Bounds on ground-state correlations in the attractive Hubbard model on a two-dimensional net with triangles, four-rings and three sites per cell at n = 2/9

Spin-½ electrons move on an infinite two-dimensional lattice with sites A, B and C in each cell. Each cell's bonds, with the far end's cell offset in brackets, are of three types:
  α: A–B
  β: A–C, B–C
  γ: C–C(1,0), C–C(0,1)
Coordination numbers are 2 for A and B, and 6 for C.

  H = −Σ_bonds t T_ij + Σ_sites U d_i,

with T_ij = Σ_σ (c†_iσ c_jσ + h.c.), n_i = n_i↑ + n_i↓ and d_i = n_i↑ n_i↓. Here t = 1 and U = −8. There are n = 2/9 electrons per site, or 2/3 per cell, and e is the ground-state energy per site. What can be proved about ⟨d(C00)⟩ and ⟨T(A00,C00)⟩ and about other local means, in any ground state averaged over the translations and point symmetries of H? Sites are named by position, so B10 is site B of cell (1,0).

Bounds and proved ranges are rounded outwards (lower ends down, upper ends up), and a tiny safety margin can shift even round values. Percentages and ratios come from the printed numbers.

Averaging also over spin rotations changes none of the means bounded here. The state's expectation values (moments) have the given density, and obey four more kinds of constraint. Minimizing and maximizing a mean over all symmetric moments that do so is a semidefinite program, whose dual certifies the range.

Positivity: ⟨O†O⟩ ≥ 0 for every O on one bond, and for all linear combinations of the following. Operators are taken from windows: those of radius 0 to 2, counted in bonds, around the site C00 hold 1, 7 and 23 sites. The largest supplies c_i; b_i. That of radius 1 supplies S_i; {n_i, n_i²}; c_i c_i; c†_i c_j; c_i c_j; ñ_i c_j; S_i c_j; c†_i c_j c_j; S_i S_j; S_i b_j. Here a pair i, j is a bond; ñ_i = n_i − 1; b_iσ = (2n_i,−σ − 1)c_iσ; S is the spin. Adjoints and all spin components are included. Positivity is also imposed for all O on the sites A00 B00 C00 C01. These involve 821 moments and give e ≥ −1.1706.

Energy: a ground state lies below every trial state. Uncorrelated sites, filled at random so as to minimize just the on-site terms, have energy −8/9. A BCS state (on-site pair amplitudes up to 0.38) gives e ≤ −1.1050. Separate strips holding 14/15 of the bonds, in matrix-product states of bond dimension 120, give e ≤ −1.1039. So the moments' energy is held below −1.1050.

Stationarity: ⟨[H, O]⟩ = 0 for every number-conserving O. A search among O of low degree gave 24 independent equations with no new moments, raising the bound to −1.1686. Of five simple examples, the three most violated without stationarity follow. We write P_ij = c†_i↑ c†_i↓ c_j↓ c_j↑ + h.c., X_ij = Σ_σ (c†_iσ c_jσ + h.c.) n_i,−σ, Y_ij = Σ_σ (c†_iσ c_jσ + h.c.)(n_i,−σ − n_j,−σ)², S_ij = ½ c†_i σ c_j + h.c. (σ being the Pauli matrices) and R_kij = c†_k↑ c†_k↓ (c_i↓ c_j↑ + c_j↓ c_i↑) + h.c.
O = Σ_σ n_i,−σ c†_iσ c_jσ − h.c., with i = C20, j = C10, gives after merging equivalent terms
  4⟨d(C10)⟩ + 2⟨X(C20,A10)⟩ − ⟨n(C10) n(C20)⟩ + 4⟨S(C10)·S(C20)⟩ + 2⟨P(C10,C20)⟩ − 4⟨Y(C10,C20)⟩ + 2⟨X(C10,C21)⟩ + ⟨X(C00,C20)⟩ − ⟨n(C20) T(C10,A20)⟩ + 4⟨S(C20)·S(C10,A20)⟩ + 2⟨R(C20,C10,A20)⟩ − ⟨n(C20) T(C10,C21)⟩ + 4⟨S(C20)·S(C10,C21)⟩ + 2⟨R(C20,C10,C21)⟩ − 0.5⟨n(C20) T(C10,C30)⟩ + 2⟨S(C20)·S(C10,C30)⟩ + ⟨R(C20,C10,C30)⟩ = 0.
Without stationarity, the moments found at the lowest and highest ⟨d(C00)⟩ make it −0.14 and 1.25.
O = Σ_σ n_i,−σ c†_iσ c_jσ − h.c., with i = C00, j = A00, gives after merging equivalent terms
  4⟨d(C00)⟩ − ⟨n(A00) n(C00)⟩ + 4⟨S(A00)·S(C00)⟩ + 2⟨P(A00,C00)⟩ + 4⟨X(A00,C00)⟩ − 3⟨X(C00,A00)⟩ − 4⟨Y(A00,C00)⟩ − 0.5⟨n(C00) T(A00,B00)⟩ + 2⟨S(C00)·S(A00,B00)⟩ + ⟨R(C00,A00,B00)⟩ − 2⟨n(C00) T(A00,C01)⟩ + 8⟨S(C00)·S(A00,C01)⟩ + 4⟨R(C00,A00,C01)⟩ = 0.
Without stationarity, the moments found at the lowest and highest ⟨d(C00)⟩ make it −0.24 and 0.60.
O = Σ_σ c†_iσ c_jσ − h.c., with i = C00, j = A00, gives after merging equivalent terms
  −2⟨n(A00)⟩ + 2⟨n(C00)⟩ − ⟨T(A00,B00)⟩ + ⟨T(A00,C00)⟩ + 8⟨X(A00,C00)⟩ − 8⟨X(C00,A00)⟩ − 4⟨T(A00,C01)⟩ = 0.
Without stationarity, the moments found at the lowest and highest ⟨d(C00)⟩ make it −0.25 and 0.56.

Stability: the state is a ground state of H − μN for some chemical potential μ, so ⟨O†[H − μN, O]⟩ ≥ 0. This is imposed for linear combinations of one-site operators from the window of radius 1. Since μ is unknown, they have to conserve N. For Hermitian O it is the sum rule ⟨[O, [H, O]]⟩ ≥ 0:
  O = d(C00) gives 2⟨X(C00,A00)⟩ + 4⟨X(C00,C01)⟩ ≥ 0;
  O = n(C00) gives 2⟨T(A00,C00)⟩ + 4⟨T(C00,C01)⟩ ≥ 0.

The table has the proved ranges as constraints are added, and then as some are weakened again.
constraints | ⟨d(C00)⟩ | ⟨T(A00,C00)⟩ | seconds
single bonds and energy | 0.006 to 0.329 | −0.304 to 0.472 | 0.1
positivity and energy | 0.074 to 0.305 | 0.018 to 0.401 | 11
+ stationarity | 0.105 to 0.262 | 0.109 to 0.269 | 9
+ stability | 0.105 to 0.262 | 0.109 to 0.269 | 8
no energy ceiling | 0.000 to 0.298 | −0.001 to 0.472 | 6
no energy ceiling and no stability | 0.000 to 0.300 | −0.472 to 0.472 | 6
For ⟨d(C00)⟩, stationarity narrows the range by 32%. With no ceiling it is 1.9 times as wide. For ⟨T(A00,C00)⟩, stationarity narrows the range by 58%. With no ceiling it is 3.0 times as wide, and there stability cuts 50% of the range.

With all constraints, the proved ranges are these, beside uncertified values.
mean | bonds apart | proved range | best trial state
⟨n(C00)⟩ | 0 | 0.326 to 0.625 | 0.545
⟨n(A00)⟩ | 0 | 0.020 to 0.171 | 0.061
⟨d(C00)⟩ | 0 | 0.105 to 0.262 | 0.217
⟨d(A00)⟩ | 0 | 0.001 to 0.073 | 0.021
⟨T(A00,C00)⟩ | 1 | 0.109 to 0.269 | 0.227
⟨T(C00,C01)⟩ | 1 | 0.254 to 0.680 | 0.358
⟨T(A00,B00)⟩ | 1 | 0.008 to 0.190 | 0.080
⟨T(C00,C20)⟩ | 2 | −0.335 to 0.431 | 0.043
⟨S(A00)·S(B00)⟩ | 1 | −0.014 to 0.004 | −0.003
⟨S(A00)·S(C00)⟩ | 1 | −0.015 to −0.002 | −0.010
⟨S(C00)·S(C01)⟩ | 1 | −0.050 to 0.001 | −0.014
⟨S(C01)·S(C10)⟩ | 2 | −0.119 to 0.104 | −0.001
⟨n(A00) n(B00)⟩ | 1 | 0.000 to 0.199 | 0.006
⟨n(A00) n(C00)⟩ | 1 | 0.004 to 0.162 | 0.033
⟨n(C00) n(C01)⟩ | 1 | 0.012 to 0.739 | 0.284
⟨n(C01) n(C10)⟩ | 2 | 0.000 to 1.082 | 0.296

The sign of the spin correlation is antiferromagnetic for ⟨S(A00)·S(C00)⟩, and left open for ⟨S(A00)·S(B00)⟩, ⟨S(C00)·S(C01)⟩ and ⟨S(C01)·S(C10)⟩. The ranges prove, for instance, ⟨n(C00)⟩ > ⟨n(A00)⟩, ⟨d(C00)⟩ > ⟨d(A00)⟩ and ⟨T(C00,C01)⟩ > ⟨T(A00,B00)⟩. The energy itself is known to 29% of the 0.2161 gained over the uncorrelated sites: −1.1686 ≤ e ≤ −1.1050.